Relaxation rate of a birth–death process with stimulated and spontaneous emission

A count n = 0, 1, 2, … rises by one at rate b(n) = 4n²/(n² + 36) + (n + 1) (cooperative self-activation + stimulated and spontaneous emission) and falls by one at rate d(n) = n + 0.2n(n − 1) + 0.02n(n − 1)(n − 2) (decay + pairwise competition + three-body loss). Bound the generator's gap Δ, with no cut-off on n.

Bounds are rounded outwards (lower ones down, upper ones up), and the constant B in Hardy's inequality is rounded up. Percentages come from the printed bounds.

For any observable f, the differences f(n+1) − f(n) decay under a tridiagonal matrix whose row n is −d(n), a(n) = b(n) + d(n+1), −b(n+1). Constants drop out, so its lowest level is Δ. A positive trial vector with successive ratios v(n) gives Chen's Barta-type bound Δ ≥ inf κ(n), κ = a(n) − d(n)/v(n−1) − b(n+1)v(n).
With v = 1, κ = (3n⁶ + 23n⁵ + 253n⁴ + 1457n³ + 5220n² + 8244n − 7200)/[50(n² + 36)(n² + 2n + 37)], and runs −4/37, 4/37, 0.52, 1.13, 1.91, 2.84, …. Its least value is at n = 0, and gives no bound.

From π(n+1)/π(n) = b(n)/d(n+1), the equilibrium π runs 0.2166, 0.2166, 0.1902, 0.1497, 0.1045, 0.0638, 0.0339, 0.0155, 0.0062, 0.0021, …, with median 2. Hardy's inequality gives Δ ≥ 1/(4B), where B is the largest product of a tail's probability and the resistance Σ1/(πb) between it and the median. From the unrounded π, the largest on each side are 0.217 × 6.81 for n ≤ 0 and 0.227 × 2.94 for n ≥ 4. So Δ ≥ 1/(4 × 1.48) ≥ 0.168.

To force κ ≥ x, take p(n) = b(n+1)v(n) from the pivots p(n) = a(n) − x − b(n)d(n)/p(n−1). Long values of b, d and a are shown to five digits, but used unrounded:
n | b | d | a | p at x = 0.74, rounded down | at 0.76, up
0 | 1 | 0 | 2 | 1.26 | 1.24
1 | 78/37 | 1 | 834/185 | 2.09 | 2.05
2 | 3.4 | 2.4 | 7.72 | 3.07 | 2.98
3 | 4.8 | 4.32 | 11.68 | 4.18 | 3.97
4 | 81/13 | 6.88 | 1068/65 | 5.43 | 4.88
5 | 466/61 | 10.2 | 6722/305 | 6.94 | 5.32
6 | 9 | 14.4 | 28.6 | 9.18 | 3.48
7 | 876/85 | 19.6 | 36.226 | 13.4 | −22.5
8 | 11.56 | 25.92 | 45.04 | – | –
As p(7) ≥ b(8), continue with v = 1. Then κ(8 + j) − 0.74 ≥ (3j⁶ + 167j⁵ + 4016j⁴ + 53735j³ + 420735j² + 1814652j + 3282300)/[50(j² + 16j + 100)(j² + 18j + 117)] ≥ 0, so Δ ≥ 0.74. The pivot −22.5 shows that a finite block has a level at or below 0.76, so Δ ≤ 0.76.

The same two tests, with x optimized:
pivots kept | tail v | Δ ≥ | Δ ≤ | width over the best upper bound | seconds
2 | 1 | 0.0351 | 1.34 | 174% | 0.2
4 | 1 | 0.474 | 0.908 | 58% | 0.2
6 | 1 | 0.710 | 0.785 | 10% | 0.2
7 | 1 | 0.737 | 0.764 | 3.6% | 0.2
9 | 1 | 0.74839 | 0.7507 | 0.31% | 0.2
11 | 1 | 0.749110 | 0.749239 | 0.017% | 0.2
13 | 1 | 0.749142 | 0.749148 | <0.001% | 0.2

So 0.749142 ≤ Δ ≤ 0.749148, a width of under 0.001% of the upper bound. Hardy reaches 22% of that bound. The test function n has ⟨b⟩/Var n ≈ 3.75/3.51, about 1.43 times that bound (uncertified).